He⁺ in a spherical cavity with a harmonic potential and a Robin wall: Temple and Lehmann bounds

In atomic units, H = −½∇² − 2/r + ½r² acts in the 3D continuum region r < 2, with ∂ψ/∂r = −ψ at r = 2. Enclose E, the lowest level with ℓ = 0. Levels are counted within that sector.

Bounds, including intermediate ones, are rounded outwards (lower ones down, upper ones up). Gaps and percentages come from the printed numbers.

If E < ρ ≤ E₂, the second level, then (H − E)(H − ρ) ≥ 0. That gives Temple's E ≥ ⟨H⟩ − variance/(ρ − ⟨H⟩) whenever ⟨H⟩ < ρ. A polynomial with one node whose local energy Hψ/ψ is proved to exceed 1.21 shows that E₂ does too. Rounding down, take ρ = 1.2.

Put r = 2x and write the radial function as f(x). On 0 < x < 1,
  Hf = [−x f″ − 2f′ − (8 − 16x³)f]/(8x).
The measure is x² dx, and f needs f′(1) = −2f(1). The first four basis functions are
  f₁ = 3 − 2x,  Hf₁ = −(5/2)/x + 2 + 6x² − 4x³
  f₂ = 4x − 3x²,  Hf₂ = −1/x − 7/4 + 3x + 8x³ − 6x⁴
  f₃ = 5x² − 4x³,  Hf₃ = −15/4 + x + 4x² + 10x⁴ − 8x⁵
  f₄ = 6x³ − 5x⁴,  Hf₄ = −9x + (13/2)x² + 5x³ + 12x⁵ − 10x⁶
i, j | ⟨fᵢ, fⱼ⟩ | ⟨fᵢ, Hfⱼ⟩ | ⟨Hfᵢ, Hfⱼ⟩
1, 1 | 4/5 | −143/420 | 2693/1260
1, 2 | 3/5 | −13/840 | 7409/5040
2, 2 | 17/35 | 79/420 | 13529/11088
1, 3 | 10/21 | 53/504 | 20969/18480
2, 3 | 17/42 | 83/315 | 3053/2640
3, 3 | 22/63 | 925/2772 | 943441/720720
1, 4 | 11/28 | 13/84 | 57017/55440
2, 4 | 29/84 | 2683/9240 | 849419/720720
3, 4 | 11/36 | 2011/5544 | 1053161/720720
4, 4 | 3/11 | 7199/18018 | 626903/360360

Alone, f₁ has ⟨H⟩ = −143/336 ≈ −0.43 and variance 2.490. Subtracting 2.490/1.63 ≈ 1.53 gives E ≥ −1.96.
The 2×2 secular equation 6720ε² − 864ε − 15119 = 0 has roots −1.4370 and 1.5657 (rounded up), so E ≤ −1.4370. Lehmann's vector, which maximizes the Temple bound, is near
  f = 3f₁ − f₂ = 9 − 10x + 3x²,
  Hf = −(13/2)/x + 31/4 − 3x + 18x² − 20x³ + 6x⁴,
with ⟨H⟩ = −1169/1716 ≈ −0.68 and variance 2.384. Subtracting 2.384/1.88 ≈ 1.27 gives E ≥ −1.95.
The 3×3 secular equation 158400ε³ − 823140ε² − 732528ε + 1832231 = 0 has roots −1.6766, 1.2205 and 5.6527 (rounded up), so E ≤ −1.6766. Lehmann's vector is near
  f = 2f₁ − 2f₂ + f₃ = 6 − 12x + 11x² − 4x³,
  Hf = −3/x + 15/4 − 5x + 16x² − 24x³ + 22x⁴ − 8x⁵,
with ⟨H⟩ = −1555/1936 ≈ −0.80 and variance 2.312. Subtracting 2.312/2 ≈ 1.16 gives E ≥ −1.96.
The 4×4 secular equation ε⁴ − 18.5018ε³ + 62.9749ε² + 75.8066ε − 154.467 ≈ 0 has roots −1.7065, 1.2177, 5.5175 and 13.474 (rounded up), so E ≤ −1.7065. Lehmann's vector is near
  f = 18f₁ − 44f₂ + 35f₃ − 10f₄ = 54 − 212x + 307x² − 200x³ + 50x⁴,
  Hf = −1/x − 73/4 − 7x + 183x² − 474x³ + 614x⁴ − 400x⁵ + 100x⁶,
with ⟨H⟩ ≈ −1.010 and variance 1.566. Subtracting 1.566/2.21 ≈ 0.709 gives E ≥ −1.719.

More polynomials close the gap, which is given relative to Δ = E₂ − E ≈ 2.92:
functions | Ritz upper | Temple with Ritz's vector | Lehmann lower | gap/Δ | seconds
1 | −0.4 | −2.0 | −2.0 | 0.55 | 0.001
2 | −1.43 | −2.39 | −1.95 | 0.18 | 0.003
3 | −1.67 | −1.97 | −1.95 | 0.096 | 0.004
4 | −1.706 | −1.735 | −1.718 | 0.0041 | 0.006
6 | −1.707956 | −1.708068 | −1.708015 | 2.0e-5 | 0.008
8 | −1.707958574 | −1.707958792 | −1.707958670 | 3.3e-8 | 0.01

At ρ = 1.2, raising the lower bound from −1.718 to −1.707958670 closes 84% of the 4-function gap.

The sector's lowest level of H + g/r is concave in g, with slope ⟨1/r⟩. Local-energy bounds put it above −1.4922 at g = 0.1, above −1.9322 at g = −0.1 and below −1.7079 at g = 0. The two chords give 2.157 ≤ ⟨1/r⟩ ≤ 2.243.